A renormalized lower bound for the spin-1 Heisenberg chain with biquadratic exchange

Each site n ∈ ℤ has a spin Sₙ of length 1 (ħ = 1), and

H = Σₙ [Sₙ·Sₙ₊₁ − 0.5 (Sₙ·Sₙ₊₁)²].

Bound the ground-state energy per site, e, by consistent marginals that a matrix-product tensor compresses.

Bounds are rounded outwards (lower ones down, upper ones up). Gaps come from the printed numbers.

Take the matrix-product state with A(+) = [[2, −5], [1, −2]], A(0) = [[3, 3], [3, −3]] and A(−) = [[−2, −1], [5, 2]]. On the entries 11, 12, 22 of a symmetric M, its transfer map M → ΣAMAᵀ is [[17, 2, 35], [1, −18, −1], [35, −2, 17]], with leading eigenvalue 52. Contracting with the fixed point [[0.500, 0], [0, 0.500]] (shown rounded) on both sides gives ⟨Sₙ·Sₙ₊₁⟩ = −1.3314 and ⟨(Sₙ·Sₙ₊₁)²⟩ = 2.0000, so e ≤ −2.331. Bond dimension χ = 48 gives e ≤ −2.660. The best product state found has −2.000, which puts the correlation energy at about 0.660. Gaps to −2.660, in brackets below, are fractions of that.

Minimizing the energy over density matrices of a window whose left and right marginals agree gives e ≥ −4.00001 on 2 sites (203%), −2.896 on 3 (36%), −2.896 on 4 (36%) and −2.758 on 5 (15%), the last in 0.2 s.

Beyond four sites, keep only ω = (1⊗W⊗1)ρ(1⊗W⊗1)ᵀ, of side 9χ², where W sends the inner spins to the product of their matrices: ++ → [[−1, 0], [0, −1]], +0 → [[−9, 21], [−3, 9]], +− → [[−29, −12], [−12, −5]], 0+ → [[9, −21], [3, −9]], 00 → [[18, 0], [0, 18]], 0− → [[9, 3], [−21, −9]], −+ → [[−5, 12], [12, −29]], −0 → [[−9, −3], [21, 9]], −− → [[−1, 0], [0, −1]], and so on. If R and L multiply in one more spin's matrix on the right and on the left, the next length's ω′ ⪰ 0 has tr_right ω′ = (1⊗R)ω(1⊗R)ᵀ and tr_left ω′ = (L⊗1)ω(L⊗1)ᵀ. The state is also averaged over rotations about z and the rotation by π about x, which the four-site ρ must respect. The true state meets all these conditions whatever the tensor, so each entry below is a lower bound on e. A column ends when it stalls, closes the gap or grows costly.

sites | side of ρ | the tensor above | a χ = 3 tensor with energy −2.535
6 | 729 | −2.758 (15%), 0.2 s | −2.758 (15%), 2 s
8 | 6561 | −2.742 (12%), 0.3 s | −2.716 (8.5%), 4 s
12 | 3¹² | −2.740 (12%), 0.6 s | −2.697 (5.6%), 9 s
16 | 3¹⁶ | −2.740 (12%), 1 s | −2.694 (5.2%), 13 s
24 | 3²⁴ | not run | −2.693 (5.0%), 28 s

Compression leaves a gap of 0.033 at best in this table, 3.0 times smaller than the 0.098 of five full sites. A random χ = 2 tensor gives −2.750 (14%) on 12 sites. Altogether −2.693 ≤ e ≤ −2.660. The lower bound comes from the table's entry for 24 sites and χ = 3, and the upper from the state with χ = 48, by separate certificates that are not printed.

uncertified mean | optimum on 24 sites, χ = 3 | a trial state of large χ
Sₙ·Sₙ₊₁ | −1.3535 | −1.3485
(Sₙ·Sₙ₊₁)² | 2.6775 | 2.6235